²⁶Ne in Elliott's model with Majorana exchange, spin–orbit coupling and pairing: Casimir bounds

²⁶Ne is modelled as two protons and eight neutrons in the sd shell, a finite basis of six oscillator orbitals, outside ¹⁶O. In MeV,
H = −0.05 Q·Q − 0.2 M − Σl·s − 0.4 P,
where Q = Σ √(16π/5) r²Y₂ is Elliott's quadrupole operator within the shell (oscillator length 1), M sums the exchange of positions over all pairs, Σl·s is the spin–orbit coupling, and P is isovector pairing, which has the eigenvalue 6 on one fully coherent L = S = 0 pair. Bound the ground-state energy E.

Bounds are rounded outwards (lower ones down, upper ones up). Gaps come from the printed numbers.

E is at least the sum of the terms' separate minima, which group theory bounds. Q·Q = 4C − 3L(L + 1) ≤ 4C, with the SU(3) Casimir C = λ² + μ² + λμ + 3λ + 3μ. The orbital symmetry is a Young diagram of 10 boxes, with at most four columns (for the four spin–isospin states), the first two holding at least 8. Its greatest C comes from giving its rows to orbitals (n_z, n_x, n_y) in an extreme order, with λ = Σ(n_z − n_x) and μ = Σ(n_x − n_y). For [4 2 2 2],
4·(2,0,0) + 2·(1,1,0) + 2·(1,0,1) + 2·(0,2,0) = (12, 6, 2), so (λ, μ) = (6, 4) and C = 106.
M is fixed by the diagram, as pairs in a row minus pairs in a column: 9 − 12 = −3.
The best eight of the ten diagrams are:
diagram | quanta | (λ, μ) | C | M | −0.2 C − 0.2 M
[4 2 2 2] | (12, 6, 2) | (6, 4) | 106 | −3 | −20.6
[4 2 2 1 1] | 4·(2,0,0) + 2·(1,1,0) + 2·(1,0,1) + (0,2,0) + (0,1,1) = (12, 5, 3) | (7, 2) | 94 | −5 | −17.8
[3 3 2 2] | 3·(2,0,0) + 3·(1,1,0) + 2·(1,0,1) + 2·(0,2,0) = (11, 7, 2) | (4, 5) | 88 | −5 | −16.6
[3 3 2 1 1] | 3·(2,0,0) + 3·(1,1,0) + 2·(0,2,0) + (1,0,1) + (0,1,1) = (10, 8, 2) | (2, 6) | 76 | −7 | −13.8
[4 2 1 1 1 1] | 4·(2,0,0) + 2·(1,1,0) + (1,0,1) + (0,2,0) + (0,1,1) + (0,0,2) = (11, 5, 4) | (6, 1) | 64 | −9 | −11
[3 2 2 2 1] | 3·(2,0,0) + 2·(1,1,0) + 2·(1,0,1) + 2·(0,2,0) + (0,1,1) = (10, 7, 3) | (3, 4) | 58 | −10 | −9.6
[3 3 1 1 1 1] | 3·(2,0,0) + 3·(1,1,0) + (1,0,1) + (0,2,0) + (0,1,1) + (0,0,2) = (10, 6, 4) | (4, 2) | 46 | −11 | −7
[3 2 2 1 1 1] | 3·(2,0,0) + 2·(1,1,0) + 2·(1,0,1) + (0,2,0) + (0,1,1) + (0,0,2) = (10, 5, 5) | (5, 0) | 40 | −13 | −5.4

Next, l·s is 1 in d5/2, 0 in s1/2 and −3/2 in d3/2. Filling in that order with protons and with neutrons, Σl·s ≤ [2·1] + [6·1 + 2·0] = 8. The SO(5) quasi-spin Casimir gives P = (10 − v)(20 − v)/8 + [t(t + 1) − T(T + 1)]/2, when v nucleons of isospin t are unpaired. For T ≥ 3, its greatest values are 19 at (v, t, T) = (0, 0, 3), 13 at (2, 1, 3), 10 at (0, 0, 5), 9 at (2, 1, 4) and 9 at (4, 2, 3). Together, E ≥ −20.6 − 1·8 − 0.4·19 = −36.2 MeV.

The density-matrix conditions DQG (⟨O†O⟩ ≥ 0 for O quadratic in the nucleon operators) and T1, T2 (⟨O†O + OO†⟩ ≥ 0 for cubic O), averaged over isospin with ⟨T²⟩ ≥ 12, treat the terms together. The caps Q·Q ≤ 424, M ≤ −3, Σl·s ≤ 8 and P ≤ 19 can be added to them. Gaps to the best upper bound are shares of the quadrupole energy's cap, 21.2 MeV, and the relaxations' means are uncertified.
method | bound | gap | ⟨Q·Q⟩ | ⟨M⟩ | ⟨Σl·s⟩ | ⟨P⟩ | time
separate minima | ≥ −36.20 | 46% | – | – | – | – | –
DQG | ≥ −43.06 | 78% | 703.23 | 1.29 | 0.12 | 18.79 | 40 ms
DQG, caps | ≥ −32.26 | 27% | 424.00 | −3.00 | 5.43 | 15.55 | 70 ms
DQG, T1, T2 | ≥ −30.60 | 19% | 469.28 | −2.04 | 2.29 | 13.12 | 0.6 s
DQG, T1, T2, caps | ≥ −29.94 | 16% | 424.00 | −3.00 | 3.66 | 14.18 | 0.7 s
Hartree–Fock | ≤ −21.37 | – | 344.40 | −3.80 | 2.52 | 6.00 | 0.1 s
diagonalization | ≤ −26.47 | – | 389.65 | −3.42 | 2.38 | 13.25 | 0.2 s

The DQG optimum exceeds Q·Q's cap by 279.23 and M's cap by 4.29. Adding one cap alone raises its bound to −32.66 for Q·Q and −40.19 for M, and the others change nothing to these digits. With T1 and T2, the optimum exceeds Q·Q's cap by 45.28 and M's cap by 0.96. Bounding only the mean of T² admits states of lower isospin, for which these caps needn't hold. In the best trial state, the terms fall short of their caps by 0.05·(424 − 389.65) ≈ 1.72 MeV (Q·Q), 0.2·(−3 − (−3.42)) ≈ 0.08 MeV (M), 1·(8 − 2.38) ≈ 5.62 MeV (Σl·s) and 0.4·(19 − 13.25) ≈ 2.30 MeV (P). In all, −29.94 ≤ E ≤ −26.47 MeV, with the lower bound from the row for DQG, T1, T2 and caps, whose own certificate isn't printed. Since no other term can pass its cap, the ground state has ⟨Q·Q⟩ ≥ (26.47 − 0.2·(−3) − 1·8 − 0.4·19)/0.05 ≥ 229.